A quantum Hall bilayer at total filling 2/5 of graphene's N = 1 Landau level, with Yukawa repulsion

Spin-polarized electrons, half in each of two infinite planes, are confined to graphene's N = 1 Landau level, at total filling ν = 2/5, with no tunnelling. Lengths are in magnetic lengths ℓ, and energies in e²/ℓ. The pair potential is v(r) = exp(−0.8r)/r, with transform v̂(k) = 2π/√(k² + 0.64). The level's form factor is F = 1 − (1/4)x, with x = k². Between the layers it is v_o = v(√(r² + d²)), for separations d = 0.4, 1 and 4. We bound ε, the least interaction energy per particle less the uniform mean field, in this projected model.

Bounds are rounded outwards: lower ones and their terms down, and upper ones (the trial states' energies) up. Gaps and percentages come from the printed numbers.

A particle has on average aₘ ≥ 0 partners of relative angular momentum m in its own layer, and bₘ ≥ 0 in the other. The guiding centres Rⱼ have three nonnegative structure factors s = ⟨|Σⱼσⱼ exp(ik·Rⱼ)|²⟩/N, averaged over angles. In s₊, σ = 1 and the mean density's peak is removed; in s₋, σ = ±1 by layer; and in sₓ, σ flips the layer. With [f] = ∫s f exp(−x/2) dx, x = k² and Laguerre's Lₘ(x),

aₘ = 2/5 − 2(−1)ᵐ + ([Lₘ]₊ + [Lₘ]₋)/2, bₘ = 2/5 + ([Lₘ]₊ − [Lₘ]₋)/2, [Lₘ]ₓ = (−1)ᵐ(2 − bₘ).

The last relation holds because swapping a pair's labels is, by the statistics, swapping its positions. Likewise aₘ = 0 for even m. With U_± = F²(v̂ ± v̂_o)/(8π), ε = ε₀ + ([U₊]₊ + [U₋]₋)/2, where ε₀ = −½∫(U₊ + U₋) exp(−x/2) dx = −0.20751, rounded down. Since s ≥ 0, any W ≤ U has [W] ≤ [U], and any Y ≥ 0 has [Y] ≥ 0. A certificate is a W whose moment the constraints bound from below. Interval arithmetic proves each inequality for all x > 0.

d = 0.4.
W₊ = 0.115L₀ + 0.04765L₁ + 0.0198L₂ + 0.002L₃ = 0.18445 − 0.09325x + 0.0258x²/2 − 0.002x³/6 ≤ U₊
W₋ = 0.0498L₀ + 0.02135L₁ + 0.0101L₂ + 0.0012L₃ = 0.08245 − 0.04515x + 0.0137x²/2 − 0.0012x³/6 ≤ U₋
Y = 0.0001L₀ ≥ 0

x | 0.5 | 1.2 | 2 | 3.1 | 4 | 6.8 | 12.9
U₊ | 0.2962 | 0.1428 | 0.0585 | 0.0096 | 0 | 0.0600 | 0.4135
W₊ | 0.1410 | 0.0906 | 0.0469 | 0.0094 | −0.0035 | 0.0420 | 0.4127
U₋ | 0.0623 | 0.0378 | 0.0184 | 0.0035 | 0 | 0.0298 | 0.2592
W₋ | 0.0616 | 0.0378 | 0.0180 | 0.0024 | −0.0014 | 0.0293 | 0.2106
Y | 0.0001 | 0.0001 | 0.0001 | 0.0001 | 0.0001 | 0.0001 | 0.0001

So [W₊]₊ + [W₋]₋ − [Y]ₓ = 0.2448 − 0.3689ν + 0.0653b₀ + 0.069a₁ + 0.0263b₁ + 0.0097b₂ + 0.0032a₃ + 0.0008b₃, and ε ≥ −0.20751 + 0.04862 = −0.15889.

d = 1.
W₊ = 0.106L₀ + 0.0455L₁ + 0.0195L₂ + 0.003L₃ = 0.174 − 0.0935x + 0.0285x²/2 − 0.003x³/6 ≤ U₊
W₋ = 0.09L₀ + 0.0415L₁ + 0.0185L₂ + 0.003L₃ = 0.153 − 0.0875x + 0.0275x²/2 − 0.003x³/6 ≤ U₋
Y = 0.001L₀ ≥ 0

x | 0.5 | 1.3 | 2 | 3 | 4 | 8 | 9.2 | 15
U₊ | 0.2409 | 0.1021 | 0.0460 | 0.0094 | 0 | 0.0896 | 0.1405 | 0.4872
W₊ | 0.1308 | 0.0754 | 0.0400 | 0.0083 | −0.0040 | 0.0820 | 0.1306 | 0.2903
U₋ | 0.1176 | 0.0615 | 0.0309 | 0.0070 | 0 | 0.0806 | 0.1288 | 0.4689
W₋ | 0.1126 | 0.0614 | 0.0290 | 0.0008 | −0.0090 | 0.0770 | 0.1225 | 0.2468
Y | 0.0010 | 0.0010 | 0.0010 | 0.0010 | 0.0010 | 0.0010 | 0.0010 | 0.0010

So [W₊]₊ + [W₋]₋ − [Y]ₓ = 0.28 − 0.348ν + 0.017b₀ + 0.087a₁ + 0.004b₁ + 0.001b₂ + 0.006a₃, and ε ≥ −0.20751 + 0.07040 = −0.13711.

d = 4.
W₊ = 0.1165L₀ + 0.0535L₁ + 0.0235L₂ + 0.005L₃ = 0.1985 − 0.1155x + 0.0385x²/2 − 0.005x³/6 ≤ U₊
W₋ = W₊ ≤ U₋

x | 0.5 | 1 | 1.7 | 1.8 | 4 | 7.6 | 10 | 15
U₊ | 0.1818 | 0.1105 | 0.0542 | 0.0485 | 0 | 0.0705 | 0.1724 | 0.4781
W₊ | 0.1455 | 0.1014 | 0.0537 | 0.0481 | −0.0088 | 0.0668 | 0.1352 | −0.0153
U₋ | 0.1768 | 0.1092 | 0.0539 | 0.0483 | 0 | 0.0705 | 0.1724 | 0.4781

So [W₊]₊ + [W₋]₋ = 0.326 − 0.397ν + 0.107a₁ + 0.01a₃, and ε ≥ −0.20751 + 0.08360 = −0.12391.

Upper bounds come from Hartree–Fock states. In a coherent one every electron is in the layers' even superposition, and in a staggered one each layer has its own shifted copy of the pattern. Four crystals that converged poorly are left out.

State | d = 0.4 | d = 1 | d = 4
coherent uniform occupation | −0.0675 | −0.0550 | −0.0421
coherent stripes | −0.1153 (period 4) | −0.0944 (period 4) | −0.0710 (period 4)
coherent triangular Wigner crystal | −0.1250 | −0.1024 | −0.0770
coherent triangular crystal of 2-particle bubbles | −0.1075 | −0.0885 | −0.0656
coherent triangular crystal of 3-particle bubbles | −0.0863 | – | –
staggered stripes | −0.1110 (period 7.1) | −0.0968 (period 5.2) | −0.0936 (period 4.5)
staggered triangular Wigner crystal | −0.1212 | −0.1148 | −0.1102
staggered square Wigner crystal | −0.1294 | −0.1177 | −0.1086
staggered square crystal of 2-particle bubbles | −0.0961 | – | –

Optimized lower bounds follow, first from the pair constraints up to a given m, and last with one group of them left out.

Constraints | d = 0.4 | d = 1 | d = 4 | Time
s ≥ 0 alone | −0.2076 | −0.2076 | −0.2076 | –
m ≤ 1 | −0.1862 | −0.1781 | −0.1758 | 0.08 s
m ≤ 3 | −0.1586 | −0.1348 | −0.1228 | 0.1 s
m ≤ 5 | −0.1586 | −0.1336 | −0.1171 | 0.2 s
m ≤ 7 | −0.1584 | −0.1335 | −0.1164 | 0.2 s
m ≤ 11 | −0.1577 | −0.1330 | −0.1164 | 0.4 s
m ≤ 15 | −0.1575 | −0.1327 | −0.1163 | 0.6 s
m ≤ 19 | −0.1574 | −0.1327 | −0.1162 | 0.9 s
m ≤ 19 without the statistics' zeros | −0.1577 | −0.1328 | −0.1163 | –
m ≤ 18 without aₘ ≥ 0 | −0.2024 | −0.2011 | −0.2009 | –
m ≤ 19 without bₘ ≥ 0 | −0.1646 | −0.1357 | −0.1163 | –
m ≤ 19 without sₓ ≥ 0 | −0.1574 | −0.1327 | −0.1162 | –

With gaps relative to the best trial energy:
At d = 0.4, −0.1574 ≤ ε ≤ −0.1294 (22%).
At d = 1, −0.1327 ≤ ε ≤ −0.1177 (13%).
At d = 4, −0.1162 ≤ ε ≤ −0.1102 (5.4%).

The first amplitudes at the relaxations' optima are uncertified, and 0 means under 0.0005.

m | 0 | 1 | 2 | 3 | 4 | 5 | 6 | 7
pseudopotential Vₘ in a layer | 0.299 | 0.151 | 0.0823 | 0.0347 | 0.0190 | 0.0115 | 0.00745 | 0.00502
d = 0.4, Vₘ across | 0.198 | 0.108 | 0.0610 | 0.0317 | 0.0181 | 0.0111 | 0.00723 | 0.00490
d = 0.4, aₘ | 0 | 0 | 0 | 0 | 0 | 1.94 | 0 | 0
d = 0.4, bₘ | 0 | 0 | 0 | 0.86 | 3.38 | 0 | 0 | 0
d = 1, Vₘ across | 0.108 | 0.0641 | 0.0388 | 0.0233 | 0.0144 | 0.00932 | 0.00625 | 0.00432
d = 1, aₘ | 0 | 0 | 0 | 0 | 0 | 1.46 | 0 | 0.82
d = 1, bₘ | 0 | 0 | 0 | 1.07 | 3.18 | 0 | 0 | 0
d = 4, Vₘ across | 0.00592 | 0.00443 | 0.00333 | 0.00253 | 0.00193 | 0.00149 | 0.00115 | 0.000902
d = 4, aₘ | 0 | 0 | 0 | 0 | 0 | 0 | 0 | 0.85
d = 4, bₘ | 0 | 0 | 0.95 | 2.15 | 0 | 0 | 0 | 0